A sum of squares for the transverse-field Ising model on a triangle with a tail

Each site has a spin ½ with Pauli matrices X, Y, Z, and a string is a product of these. Enclose the lowest eigenvalue E₀ of
  (a) H = Z₁Z₂ − 2Z₁Z₃ − 2Z₂Z₃ + Z₃Z₄ − 3X₁ − 3X₂ − X₃ − 3X₄
  (b) H = Z₁Z₂ + Z₁Z₃ + Z₂Z₃ + Z₃Z₄ − X₁ − X₂ − X₃ − X₄

Bounds are rounded outwards (lower ones down, upper ones up). Unless stated otherwise, percentages come from the rounded numbers as printed.

(a) Giving each term its own lowest eigenvalue, E₀ ≥ −16. The aim is to write the energy as a constant plus squares A†A, whose means cannot be negative. H is unchanged by the site permutation (1 2). Average the ground state over the group that this generates, and write ≃ between operators that then have equal means. Then H ≃ Z₁Z₂ − 4Z₁Z₃ + Z₃Z₄ − 6X₁ − X₃ − 3X₄. In A†A, two strings with real coefficients leave a cross term only if they commute, and a relative factor i reverses that. Take
  A₁ = 10 − 10X₁ − 2X₃ + 2iY₁Z₂ − 7iY₁Z₃ + 2iZ₁Y₃
    A₁†A₁ = 261 − 200X₁ − 40X₃ + 12X₁X₃ + 40Z₁Z₂ − 132Z₁Z₃ − 12Y₁Y₃ − 28Z₂Z₃ ≃ 261 − 200X₁ − 40X₃ + 12X₁X₃ + 40Z₁Z₂ − 160Z₁Z₃ − 12Y₁Y₃
  A₂ = 2X₂ − 3X₃ − 2iY₁Z₃
    A₂†A₂ = 17 − 12X₂X₃ + 12Y₁Y₃ ≃ 17 − 12X₁X₃ + 12Y₁Y₃
  A₃ = 2Z₃ + 5Z₄ − 5iY₄
    A₃†A₃ = 54 + 20Z₃Z₄ − 50X₄
Let W = A₁†A₁ + A₂†A₂ + 2A₃†A₃, and compare it with the energy term by term:
operator | coefficient in W | in 40H
Z₁Z₂ | 40 | 40
Z₁Z₃ | −160 | −160
Z₃Z₄ | 2·20 = 40 | 40
X₁ | −200 | −240
X₃ | −40 | −40
X₄ | 2·(−50) = −100 | −120
X₁X₃ | 12 − 12 = 0 | 0
Y₁Y₃ | −12 + 12 = 0 | 0
1 | 261 + 17 + 2·54 = 386 | 0
So 40H ≃ W − 386 − 40X₁ − 20X₄. As ⟨W⟩ ≥ 0 and no string's mean exceeds 1 in size, E₀ ≥ (−386 − 40 − 20)/40 = −11.15.

For an upper bound, start from the state with X₁ = X₂ = X₃ = X₄ = 1. With c = cos θ and s = sin θ, U = exp(iθG/2) has U†PU = cP + i·sPG if P anticommutes with G. Apply U in turn for
  G = Y₂Z₃, c₁ = 15/17, s₁ = 8/17
  G = Z₁Y₃, c₂ = 12/13, s₂ = 5/13
  G = Z₃Y₄, c₃ = 24/25, s₃ = −7/25
Only products of the fixed strings have nonzero means in the starting state, so ⟨Z₁Z₂⟩ = 0, ⟨Z₁Z₃⟩ = c₁s₂ = 75/221, ⟨Z₂Z₃⟩ = s₁c₂ = 96/221, ⟨Z₃Z₄⟩ = s₃ = −7/25, ⟨X₁⟩ = c₂ = 12/13, ⟨X₂⟩ = c₁ = 15/17, ⟨X₃⟩ = c₁c₂c₃ = 864/1105, ⟨X₄⟩ = c₃ = 24/25. This gives ⟨H⟩ = −2·(75/221) − 2·(96/221) − 7/25 − 3·(12/13) − 3·(15/17) − 864/1105 − 3·(24/25) ≤ −10.9057.

Hence −11.15 ≤ E₀ ≤ −10.9057, a gap of 2.2% of the trial energy's depth below the spectrum's mean (at 0). Numerically (uncertified) E₀ ≈ −10.9467, so the lower bound has 83% of the slack. Of the unrounded lower bound's slack in the ground state, in shares rounded to add up, the squares in turn hold 17%, 23%, 14%, and the leftover terms 46%.

(b) Term by term, E₀ ≥ −8. Average as before. Then H ≃ Z₁Z₂ + 2Z₁Z₃ + Z₃Z₄ − 2X₁ − X₃ − X₄. Take
  A₁ = 9 − 10X₃ + 2iY₁Z₃ + 2iY₂Z₃ + 6iY₃Z₄
    A₁†A₁ = 225 − 180X₃ − 40Y₁Y₃ − 40Y₂Y₃ + 120Z₃Z₄ + 8Y₁Y₂ ≃ 225 − 180X₃ − 80Y₁Y₃ + 120Z₃Z₄ + 8Y₁Y₂
  A₂ = 6 + 2Z₁Z₂ + 3Z₁Z₃ − 4X₁ − iZ₁Y₃
    A₂†A₂ = 66 + 24Z₁Z₂ + 36Z₁Z₃ − 48X₁ + 12Z₂Z₃ − 6X₃ + 8Y₁Y₃ ≃ 66 + 24Z₁Z₂ + 48Z₁Z₃ − 48X₁ − 6X₃ + 8Y₁Y₃
  A₃ = Z₃ + 2Z₄ − 2iY₄
    A₃†A₃ = 9 + 4Z₃Z₄ − 8X₄
Let W = A₁†A₁ + 10A₂†A₂ + 30A₃†A₃:
operator | in W | in 240H
Z₁Z₂ | 10·24 = 240 | 240
Z₁Z₃ | 10·48 = 480 | 480
Z₃Z₄ | 120 + 30·4 = 240 | 240
X₁ | 10·(−48) = −480 | −480
X₃ | −180 + 10·(−6) = −240 | −240
X₄ | 30·(−8) = −240 | −240
Y₁Y₃ | −80 + 10·8 = 0 | 0
Y₁Y₂ | 8 | 0
1 | 225 + 10·66 + 30·9 = 1155 | 0
So 240H ≃ W − 1155 − 8Y₁Y₂. Thus E₀ ≥ (−1155 − 8)/240 = −1163/240 ≥ −4.8459.

For an upper bound, start from the state with X₁ = X₂ = X₃ = X₄ = 1. Apply U in turn for
  G = Y₁Z₃, c₁ = 15/17, s₁ = −8/17
  G = Z₃Y₄, c₂ = 15/17, s₂ = −8/17
  G = Y₁Z₂, c₃ = 12/13, s₃ = −5/13
Then ⟨Z₁Z₂⟩ = c₁s₃ = −75/221, ⟨Z₁Z₃⟩ = s₁c₃ = −96/221, ⟨Z₂Z₃⟩ = 0, ⟨Z₃Z₄⟩ = s₂ = −8/17, ⟨X₁⟩ = c₁c₃ = 180/221, ⟨X₂⟩ = c₃ = 12/13, ⟨X₃⟩ = c₁c₂ = 225/289, ⟨X₄⟩ = c₂ = 15/17. This gives ⟨H⟩ = −75/221 − 96/221 − 8/17 − 180/221 − 12/13 − 225/289 − 15/17 ≤ −4.6428.

Hence −4.8459 ≤ E₀ ≤ −4.6428, a gap of 4.4% of the trial energy's depth below the spectrum's mean (at 0). Numerically E₀ ≈ −4.7171, so the lower bound has 63% of the slack. The squares hold 9%, 66%, 8%, and the leftover terms 17%.